Four protons and four neutrons in the 0f7/2 shell with a schematic force: bounds on the lowest I = 3, T = 0 level

Four protons and four neutrons occupy one j = 7/2 orbit, a finite basis of 16 states. In MeV,
H = −3 n₁ − 2 n₂ − 2 n₃ + n₄ + n₅ + 3 n₆ + 3 n₇,
where n_J counts the pairs of angular momentum J = 0, …, 7 (isospin 1 for even J, 0 for odd). Bound E, the lowest of the nine levels with total spin I = 3 and isospin T = 0.

Bounds are rounded outwards (lower ones down, upper ones up), and the certificate's collected terms down. Gaps and percentages come from the printed numbers.

⟨H⟩ depends only on the mean n_J ≥ 0, so minimizing it under any conditions that every state obeys bounds E from below. There are 8·7/2 = 28 pairs, so E ≥ 28·(−3) = −84. Written as a sum over pairs, T² fixes Y = n₀ + n₂ + n₄ + n₆ at T(T + 1)/2 + 3·8·6/8 = 18. Likewise I² fixes X = 2 n₁ + 6 n₂ + 12 n₃ + 20 n₄ + 30 n₅ + 42 n₆ + 56 n₇ at I(I + 1) + 8·6·j(j + 1) = 12 + 756 = 768. These sum rules give 7.88, at n₂ = 137/9, n₆ = 25/9 and n₇ = 10.

The square of the rank-k multipole operator (k = 2, …, 7) can't be negative. Recoupled into pairs, it is G_k = 8 + 2 Σ R_k(J) n_J ≥ 0, with R_k(J) = −8(−1)^J{7/2 7/2 J; 7/2 7/2 k} (a 6j symbol). The isovector one (k ≥ 1) is G′_k = 24 + 2 (Σ_(J even) − 3 Σ_(J odd)) R_k(J) n_J ≥ 0. The SO(5) quasi-spin Casimir gives n₀ = [(8 − v)(14 − v)/4 + t(t + 1)]/8 at seniority v and reduced isospin t. State counting allows (v, t) = (4, 0), (6, 1) and (8, 0), with n₀ = 5/4, 3/4 and 0, so n₀ ≤ 5/4.

Of these 14 inequalities the minimum violates four. Each step imposes the violated one that raises the bound most. Only the closest runners-up are named, and bounds come from the unrounded minima.
1. G′₁ = 24 − (126 n₀ − 354 n₁ + 102 n₂ − 234 n₃ + 46 n₄ − 18 n₅ − 42 n₆ + 294 n₇)/63 is −45.5 there. Imposing G′₁ ≥ 0 gives E ≥ 12.40, at n₂ = 41/4, n₃ = 179/44, n₆ = 31/4 and n₇ = 261/44. In its place, G₇ (which was −6.2) would give 11.05, G₄ (which was −2.6) would give 10.63 and G₆ (which was −2.2) would give 9.29.
2. G₄ = 8 + (1386 n₀ + 506 n₁ − 462 n₂ − 606 n₃ + 154 n₄ + 618 n₅ − 462 n₆ + 98 n₇)/693 is −6.72 there. Imposing G₄ ≥ 0 gives E ≥ 13.53, at n₀ ≈ 0.238, n₁ = 179/54, n₂ ≈ 9.97, n₆ ≈ 7.79 and n₇ = 361/54. In its place, G′₃ (which was −2.3) would give 12.45.
3. G₃ = 8 − (462 n₀ + 286 n₁ + 22 n₂ − 186 n₃ − 202 n₄ + 6 n₅ + 238 n₆ − 98 n₇)/231 is −2.72 there. Imposing G₃ ≥ 0 gives E ≥ 14.14, at n₁ = 287/94, n₂ ≈ 9.48, n₃ ≈ 0.321, n₄ ≈ 1.25, n₆ ≈ 7.26 and n₇ ≈ 6.63. In its place, G′₂ (which was −6.2) would give 13.89.
4. G₆ = 8 + (858 n₀ − 286 n₁ − 286 n₂ + 442 n₃ − 286 n₄ + 106 n₅ − 22 n₆ + 2 n₇)/429 is −1.20 there. Imposing G₆ ≥ 0 gives E ≥ 14.65, at n₀ ≈ 0.229, n₁ ≈ 2.77, n₂ ≈ 9.28, n₃ ≈ 0.669, n₄ ≈ 1.15, n₆ ≈ 7.34 and n₇ ≈ 6.56. In its place, G′₂ (which was −6.3) would give 14.54.
5. G′₂ = 24 + (210 n₀ − 510 n₁ + 98 n₂ − 30 n₃ − 70 n₄ + 330 n₅ − 70 n₆ − 294 n₇)/105 is −4.6 there. Imposing G′₂ ≥ 0 gives E ≥ 14.75, at n₀ ≈ 0.1232, n₁ ≈ 2.514, n₂ ≈ 9.534, n₃ ≈ 0.5703, n₄ ≈ 0.9363, n₅ ≈ 0.6990, n₆ ≈ 7.406 and n₇ ≈ 6.217.
Now all 14 hold. For a certificate, subtract the conditions with rounded multipliers, collect terms, and give all 28 pairs the lowest coefficient:
H ≥ H − 0.1369 G′₁ − 0.8804 G₄ − 0.2906 G₃ − 0.385 G₆ − 0.02283 G′₂ − 2.227 (Y − 18) − 0.1322 (X − 768)
≥ 125.3340 − 3.9485 n₀ − 3.9492 n₁ − 3.9486 n₂ − 3.9492 n₃ − 3.9490 n₄ − 3.9496 n₅ − 3.9494 n₆ − 3.9500 n₇
≥ 125.3340 − 28·3.9500 ≥ 14.73. The unrounded certificate, which isn't printed, proves the stronger 14.75.
Leaving out one group at a time, the linear program falls to 12.45 without the even-rank G_k, to 12.84 without the G′_k and to 14.16 without the odd-rank G_k, and can spare seniority.

Trial states in this sector bound E from above. One of greatest G₂, with n_J ≈ 0.75, 0.97, 5.35, 2.77, 4.45, 2.00, 7.45, 4.26, gives E ≤ 22.47. The best I = 3, T = 0 vector in 326 determinants (30 ms), with n_J ≈ 0.75, 0.90, 5.54, 2.75, 4.05, 2.23, 7.66, 4.11, gives E ≤ 22.30. The best vector's excess of 7.57 MeV over 14.73 comes from the certificate's terms (multiplier times value in the unrounded state), led by 0.8804·2.42 for G₄ (28%), 0.385·5.52 for G₆ (28%), 0.1369·12.4 for G′₁ (22%), 0.2906·4.41 for G₃ (17%) and 0.02283·13.2 for G′₂ (4%). The other 1% is rounding and smaller terms.

For O of the form a†a†a† (T1) or a†a†a (T2), the three-body terms of O†O + OO† ≥ 0 cancel, which leaves 37 matrix conditions on the n_J, of size ≤ 8. Step 5 violates 26, above all T2 at rank 1/2 and isospin 1/2. That one implies −103 n₀ − 94 n₁ − n₂ + 132 n₃ + 121 n₄ − 13 n₅ − 74 n₆ + 44 n₇ ≥ 0, where step 5 has −354, and this cut alone gives 15.75. With all 37, a minimum (uncertified) has n_J ≈ 0.22, 1.03, 7.61, 1.81, 3.07, 2.40, 7.11, 4.76.
conditions | E ≥ | gap | time
sum rules | 7.88 | 128% | <1 ms
linear program | 14.75 | 67% | 2 ms
+ T1 | 18.76 | 31% | 30 ms
+ T2 | 19.16 | 28% | 70 ms
Gaps to the upper bound are shares of the 11.30 MeV of binding below 33.60, the mean energy of all T = 0 states. So 19.16 ≤ E ≤ 22.30 MeV, with the lower bound from the T2 row, whose own certificate isn't printed.

Adding ⟨H⟩ ≤ 22.3 and extremizing each n_J encloses its mean in the true lowest state.
J | linear program | + T1, T2
0 | 0.00 to 1.25 | 0.00 to 1.25
1 | 0.00 to 3.55 | 0.25 to 2.35
2 | 3.31 to 10.25 | 4.73 to 7.72
3 | 0.00 to 5.06 | 1.13 to 3.43
4 | 0.00 to 9.38 | 2.79 to 6.70
5 | 0.00 to 6.79 | 1.04 to 5.04
6 | 4.10 to 10.86 | 5.56 to 9.09
7 | 0.80 to 6.40 | 2.55 to 5.30
An average state of this isospin has n₂ = 45/14, so the lowest one has at least 1.4 times as many J = 2 pairs.